The best order of 6 unequal ions on a ring

6 classical particles move on a circle of radius 1: 2 of kind A (charge q = 1), 2 of kind B (charge q = 3) and 2 of kind C (charge q = 4). A pair at chord distance r adds qq′/r. Find the order in the ground state, and enclose its energy E₀.

Bounds, including the cost of other orders, are rounded outwards (lower ones down, upper ones up), and the closest rival's energy down and its slack up. Percentages come from the printed bounds.

Clusters first. Each pair is best off diametrically opposite, which gives AA 1 × 0.5, AB 4 × 1.5, AC 4 × 2, BB 1 × 4.5, BC 4 × 6, CC 1 × 8. So E₀ ≥ 51. The sum of a triple's three such pair energies has the minimum (certified as below) AAB 3.954 (×2), AAC 5.032 (×2), ABB 8.437 (×2), ABC 10.611 (×8), ACC 13.321 (×2), BBC 19.019 (×2), BCC 23.051 (×2). Each pair lies in 4 triples, and dividing the total by 4 gives E₀ ≥ 57.62. The 15 clusters of 4, divided by 6, give 62.94. The 6 clusters of 5, divided by 4, give 67.46.

In a fixed cyclic order a pair's angle θ stays between 0 and 2π, and with r = 2 sin(θ/2) its energy has a second derivative of at least (1/8)qq′. Under shifts δ with Σqδ = 0, the pairs' Taylor terms ½ × (1/8)qq′(δ − δ′)² add up to Σqδ², as Σq = 16. So trial angles with net torques G (per radian) bound their whole order by E ≥ E_trial − Σ (1/4)G²/q. Take ABBCAC at 0, 49, 117, 193, 249, 305 degrees. For each later particle, a row gives the distance, the pair energy and the torque on that particle, each calculated from the angles.
A₁ | 0.829, 3.6171, 3.969 | 1.705, 1.7592, 0.539 | 1.987, 2.0129, −0.115 | 1.648, 0.6067, −0.208 | 0.923, 4.3314, −4.16
B₂ | 1.118, 8.0473, 5.965 | 1.902, 6.3088, 1.025 | 1.97, 1.5231, −0.134 | 1.576, 7.6141, −2.974
B₃ | 1.231, 9.7456, 6.237 | 1.827, 1.642, 0.366 | 1.995, 6.0147, −0.21
C₄ | 0.939, 4.2601, 4.006 | 1.658, 9.6497, 3.254
A₅ | 0.939, 4.2601, 4.006
particle | G | slack
A₁ | −0.025 | 0.00016
B₂ | 0.087 | 0.00063
B₃ | 0.111 | 0.0010
C₄ | −0.113 | 0.00080
A₅ | 0.024 | 0.00014
C₆ | −0.084 | 0.00044
The rows' pair energies sum to 12.3273 + 23.4933 + 17.4023 + 13.9098 + 4.2601. The minimum for ABBCAC is therefore in [71.3896, 71.3929].

trial for ABBCAC | lower | upper | gap/E₀
equal spacing | 67.2 | 72.7 | 7.7%
equilibrium rounded to 5° | 71.12 | 71.45 | 0.46%
equilibrium rounded to 1° | 71.3896 | 71.3929 | 0.0046%
equilibrium rounded to 0.1° | 71.39195 | 71.39217 | 0.00031%
Measured from the final upper bound, the cluster bounds leave 29%, 19%, 12% and 5.5%.

The closest rival, ABCABC, taken at 0, 49.5, 124.6, 180, 229.5, 304.6, has the torques −0.001, 0.01, −0.01, −0.001, 0.01, −0.01, so it can't go below its energy less its slack, 71.4175 − 0.0001 = 71.4174. Certifying all 11 orders (up to rotation and reflection) at their equilibria, in interval arithmetic, took 0.02 s.
rank | order | spacings, each to the nearest degree | E, at least
1 | ABBCAC | 49, 68, 76, 56, 56, 55 | 71.39212
2 | ABCABC | 50, 75, 55, 50, 75, 55 | 71.4175
3 | ABCBAC | 49, 75, 75, 49, 55, 55 | 71.4223
4 | ABCACB | 49, 75, 56, 56, 75, 49 | 71.4282
5 | ABACBC | 49, 49, 55, 76, 76, 55 | 71.4338
6 | ABBACC | 49, 67, 49, 55, 83, 55 | 71.4465
7 | ABABCC | 49, 48, 49, 75, 83, 55 | 71.501
8 | AACBBC | 33, 54, 75, 69, 75, 54 | 71.503
9 | AABCBC | 32, 48, 75, 76, 76, 54 | 71.566
10 | AABBCC | 32, 47, 68, 76, 83, 54 | 71.592
11 | AABCCB | 32, 47, 75, 84, 75, 47 | 71.654
The first equilibrium's energy is at most 71.39213. So 71.39212 ≤ E₀ ≤ 71.39213, and the ground state is ABBCAC. Any inequivalent order costs at least 0.025 more, about 0.035% of E₀.